Temple's bound for an excited level of Li₂He₂H₃¹²⁺ as a piece of the square lattice

Nuclei 1–7, of charges 2, 1, 2, 3, 1, 3, 1, are fixed in the xy plane at (0,0), (0,1), (0,2), (1,0), (1,1), (1,2) and (2,1), in units of 0.6. An electron in ℝ³, at distances r₁, …, r₇ from them, has H = −½Δ − 2/r₁ − 1/r₂ − 2/r₃ − 3/r₄ − 1/r₅ − 3/r₆ − 1/r₇ in atomic units. We enclose the lowest level E that transforms like y under C₂v, about the centroid, from a trial function's mean ⟨H⟩ and variance σ².

Bounds are rounded outwards (lower ones down, upper ones up), and gaps come from the printed numbers. Each basis's ⟨H⟩ and Eckart's numerator are rounded up, and ρ and Eckart's denominator down.

The point group C₂v makes the sites within {1,3} and {4,6} equivalent. The distances, which the sums use unrounded, are
site | to 1 | to 2 | to 3 | to 4 | to 5 | to 6 | to 7 | others' charge/distance, summed
1 | 0 | 0.6 | 1.2 | 0.6 | 0.849 | 1.34 | 1.34 | 12.5
2 | 0.6 | 0 | 0.6 | 0.849 | 0.6 | 0.849 | 1.2 | 16.2
4 | 0.6 | 0.849 | 1.34 | 0 | 0.6 | 1.2 | 0.849 | 11.3
5 | 0.849 | 0.6 | 0.849 | 0.6 | 0 | 0.6 | 0.6 | 18.0
7 | 1.34 | 1.2 | 1.34 | 0.849 | 0.6 | 0.849 | 0 | 12.6

All trial functions below have E's symmetry. If ρ is at most the next level of that symmetry, then ⟨(H−E)(H−ρ)⟩ ≥ 0, so E ≥ ⟨H⟩ − σ²/(ρ − ⟨H⟩) once ⟨H⟩ < ρ. Birman–Schwinger with N Sturmian shells on each of the 7 sites and a bounded tail certifies these floors under the first three such levels:
N | lowest | second | third | time
2 | −20.8 | −16.5 | −12.0 | 20 ms
4 | −16.0 | −11.0 | −7.73 | 30 ms
6 | −15.5 | −10.2 | −7.29 | 60 ms
8 | −15.4 | −10.1 | −7.22 | 0.1 s
12 | −15.30 | −9.982 | −7.193 | 2.1 s
So take ρ = −9.99.

As a first trial function u, add up
e^(−1.5rᵢ²) + 4e^(−8rᵢ²) + e^(−50rᵢ²) for i = 1, and its negative for i = 3;
3e^(−1.5rᵢ²) + 10e^(−8rᵢ²) + 4e^(−50rᵢ²) for i = 4, and its negative for i = 6.
With T = −½Δ and V = T − H, normalized u has ⟨T⟩ = 6.45, ⟨V⟩ = 21.32, ‖Tu‖² = 114.2, 2⟨Tu,Vu⟩ = 423.3 and ⟨V²⟩ = 555.7. So ⟨H⟩ is in [−14.87, −14.86] and σ² = ‖Hu‖² − ⟨H⟩² ≈ 114.2 − 423.3 + 555.7 − 221.0, from unrounded integrals, is at most 25.7, which gives E ≥ −14.87 − 25.7/4.87 ≥ −20.2.

Now give each site Gaussians with exponents 0.15×2.5ʲ, j = 0–32 for s, 0–16 for p, 0–7 for d and 2–5 for f, and keep their combinations of that symmetry; the interval integrals take 26 s. Temple uses the Ritz vector, and Lehmann's bound is Temple's maximized over the basis, which grows in j or in angular momentum, whichever gives the smaller σ². The split is the percentage of σ² within 0.03 of a site, from 0.03 to 0.3, and beyond 0.3 (uncertified).
basis | size | ⟨H⟩ | σ² ≤ | split | Temple | Lehmann | its gap/(−E)
s, j≤4 | 10 | −14.81 | 36.0 | 37/52/11 | −22.3 | −20.2 | 35%
s, j≤7 | 16 | −15.08 | 19.8 | 75/17/8 | −19.0 | −17.9 | 18%
s, j≤11 | 24 | −15.09 | 6.16 | 53/20/27 | −16.3 | −16.1 | 6.6%
sp, j≤11 | 108 | −15.269 | 3.18 | 96/2/2 | −15.88 | −15.72 | 3.0%
sp, j≤16 | 153 | −15.2692 | 0.428 | 74/10/16 | −15.351 | −15.346 | 0.50%
sp, j≤21 | 163 | −15.2692 | 0.145 | 24/29/47 | −15.297 | −15.293 | 0.16%
spd, j≤21 | 235 | −15.27193 | 0.0365 | 88/5/7 | −15.2789 | −15.2786 | 0.044%
spd, j≤26 | 245 | −15.27193 | 0.00768 | 45/22/33 | −15.2734 | −15.2733 | 0.0090%
spdf, j≤26 | 301 | −15.271986 | 0.00380 | 87/6/7 | −15.27271 | −15.27267 | 0.0045%
spdf, j≤32 | 313 | −15.271986 | 0.000748 | 34/29/37 | −15.27213 | −15.27211 | 0.00081%
In the last row Temple's bound is 0.000748/5.28 ≈ 0.00014 under ⟨H⟩, and beats the Sturmian floor −15.30.

Raising the top exponent from 3576 to 349246 divides σ² by 7.4 and lifts Temple's bound by 0.53, while the unrounded ⟨H⟩ moves by 3×10⁻⁵. A missing cusp costs variance in proportion to (charge × ψ)² at the site. The best ψ has |ψ| = 1.0 at {1,3}, |ψ| < 0.0001 at {2}, |ψ| = 2.3 at {4,6}, |ψ| < 0.0001 at {5} and |ψ| < 0.0001 at {7}, which, counting every site, predicts shares of 8%, <1%, 92%, <1% and <1%; within 0.03 of the sites, the row sp, j≤11 has 8%, <1%, 92%, <1% and <1%.

Leaving out some of the 313 functions moves the two unrounded bounds as follows:
left out | ⟨H⟩ rises by | Lehmann falls by
j>11 | 3.2×10⁻⁵ | 0.41
exponents up to 0.375 | 8.8×10⁻⁷ | 1.8×10⁻⁶
p | 0.0024 | 0.029
d | 0.0013 | 0.0073
f | 4.8×10⁻⁵ | 0.00060
those on {1,3} | 0.031 | 0.030
those on {2} | 6.2×10⁻⁵ | 0.0012
those on {4,6} | 0.26 | 0.35
those on {5} | 0.00018 | 0.0035
those on {7} | 1.5×10⁻⁵ | 0.00023

The second level's floor from N = 2, −16.5, is under E itself and can't serve as ρ. With ρ = −11 from N = 4, Temple's last gap would be 0.00018 in place of 0.00014. Lehmann's method with two levels under ρ = −7.2 gives E ≥ −15.27207. Its floor for the second level of this symmetry, with the second Ritz value, puts that level in [−9.95676, −9.95663], which is [5.31522, 5.31544] above E. By Eckart's inequality, at most (⟨H⟩ − E)/(ρ − E) ≤ 8.4×10⁻⁵/5.28 ≤ 1.6×10⁻⁵ of the last Ritz vector's squared norm lies outside the true state. Altogether −15.27207 ≤ E ≤ −15.271986.